Bounds on the magnetization curve of the spin-1/2 Heisenberg antiferromagnet on the columnar dimer square lattice, J = (1/4, 1, 1/2)

Spins 1/2 sit on the infinite columnar dimer square lattice. Its 2D cell has two sites (A1, A2), and A2(−1,0) is A2 shifted by (−1,0) cells. Each cell's four bonds form three symmetry classes:
class 1, J₁ = 1/4: A1–A2 (making dimers)
class 2, J₂ = 1: A1–A2(−1,0) (making dimers)
class 3, J₃ = 1/2: A1–A1(0,1), A2–A2(0,1) (making chains)
H = Σ J Sᵢ·Sⱼ − h Σ Sᶻᵢ counts each bond once, with ħ = 1. Bound the ground-state energy per site e at every h ≥ 0, and the field h* at which all spins become polarized.

Decimal bounds and ranges are rounded outwards (lower ends down, upper ends up). Gaps come from the rounded bounds.

Let c₁, c₂, c₃ be the mean of ⟨S·S⟩ over each class, and m that of ⟨Sᶻ⟩. Then e = (1/8)c₁ + (1/2)c₂ + (1/2)c₃ − hm. A piece with total spin T has Tᶻ ≤ T, so any rising line under its levels, plotted against T, is an operator inequality in Tᶻ. Averaged over the piece's symmetry copies, it holds for these means in any state. S₁, S₂, … are a piece's spins as listed, and a sum of spins shares its letter with its quantum number.

The bond A1–A2 has levels −3/4, 1/4 at T = 0, 1, so c₁ ≥ max[−3/4, 2m − 3/4].
The bond A1–A2(−1,0) likewise gives c₂ ≥ max[−3/4, 2m − 3/4].
The bond A1–A1(0,1) likewise gives c₃ ≥ max[−3/4, 2m − 3/4].
(a) On the square {A1, A2(−1,1), A1(0,1), A2(−1,0)} (opposite corners first), K = S₁+S₂, L = S₃+S₄ and T = K+L give K·L = (1/2)T(T+1) − (1/2)L(L+1) − (1/2)K(K+1). Its lowest level for each T is −2, −1, 1 at T = 0, 1, 2, and Tᶻ averages to 4m. So
  2c₂ + 2c₃ ≥ max[−2, 4m − 2, 8m − 3].
(b) On the three-arm star {A1, A2, A1(0,1), A2(−1,0)}, K = S₂+S₃+S₄ and T = S₁+K give S₁·K = (1/2)T(T+1) − (1/2)K(K+1) − 3/8. Its lowest level for each T is −3/4, −5/4, 3/4 at T = 0, 1, 2, and Tᶻ averages to 4m. So
  c₁ + c₂ + c₃ ≥ max[−5/4, 8m − 13/4].

Minimizing e under these, with c₁ ≤ 1/4, c₂ ≤ 1/4, c₃ ≤ 1/4 and |m| ≤ 1/2, gives a broken line:
h | optimal c₁, c₂, c₃ | optimal m | e ≥
0 to 3/4 | −1/4, −1/4, −3/4 | 0 | −17/32
3/4 to 5/4 | −1/2, −1/4, −1/2 | 1/8 | −7/16 − (1/8)h
5/4 to 9/4 | −1/4, −1/4, −1/4 | 1/4 | −9/32 − (1/4)h
above 9/4 | 1/4, 1/4, 1/4 | 1/2 | 9/32 − (1/2)h
As e is concave in h, and its slope is at least −1/2, only the corners need proof, each by a positive combination of the inequalities:
  h = 0: e = (3/8)(c₂ + c₃) + (1/8)(c₁ + c₂ + c₃) ≥ −3/8 − 5/32 = −17/32
  h = 3/4: e = (3/8)(c₂ + c₃ − 2m) + (1/8)(c₁ + c₂ + c₃) ≥ −3/8 − 5/32 = −17/32
  h = 5/4: e = (1/8)(c₁ − 2m) + (1/2)(c₂ + c₃ − 2m) ≥ −3/32 − 1/2 = −19/32
  h = 9/4: e = (1/8)(c₁ − 2m) + (1/2)(c₂ − 2m) + (1/2)(c₃ − 2m) ≥ −3/32 − 3/8 − 3/8 = −27/32

Trial states give upper bounds. In the cone state the spins have azimuth 0° at A1, 180° at A2, advancing by 0° and 180° per cell along the axes, and one polar angle θ. So e ≤ −(9/32) sin²θ + (9/32) cos²θ − (1/2)h cos θ, which is least at cos θ = (4/9)h, up to 1.
State 1 has each class-2 bond at its lowest level with T = Tᶻ = 0: c₁ = 0, c₂ = −3/4, c₃ = 0 and m = 0, so e ≤ −3/8.
State 2 has all spins up: c₁ = 1/4, c₂ = 1/4, c₃ = 1/4 and m = 1/2, so e ≤ 9/32 − (1/2)h.

The pieces are added one at a time below. Gaps are relative to 0.375, the size of the trial energy at h = 0. The last column is what the inequalities allow once e is at most the trial energy, before that is rounded.
h | e ≥ from bonds | with (a) | with (b) | e ≤ | gap | m over its saturated value
0 | −0.844 | −0.594 | −0.532 | −0.375 (state 1) | 42% | ≤ 0.35
0.5 | −0.844 | −0.594 | −0.532 | −0.375 (state 1) | 42% | ≤ 0.54
1 | −0.844 | −0.594 | −0.563 | −0.392 (cone) | 46% | ≤ 0.73
1.5 | −0.844 | −0.657 | −0.657 | −0.531 (cone) | 34% | ≤ 0.84
2 | −0.844 | −0.782 | −0.782 | −0.725 (cone) | 15% | 0.35 to 0.95

Above h = 9/4 the lower bound equals the polarized state's energy, so h* ≤ 9/4 = 2.25. The cone is lower than that state up to h = 9/4. So h* = 9/4 exactly.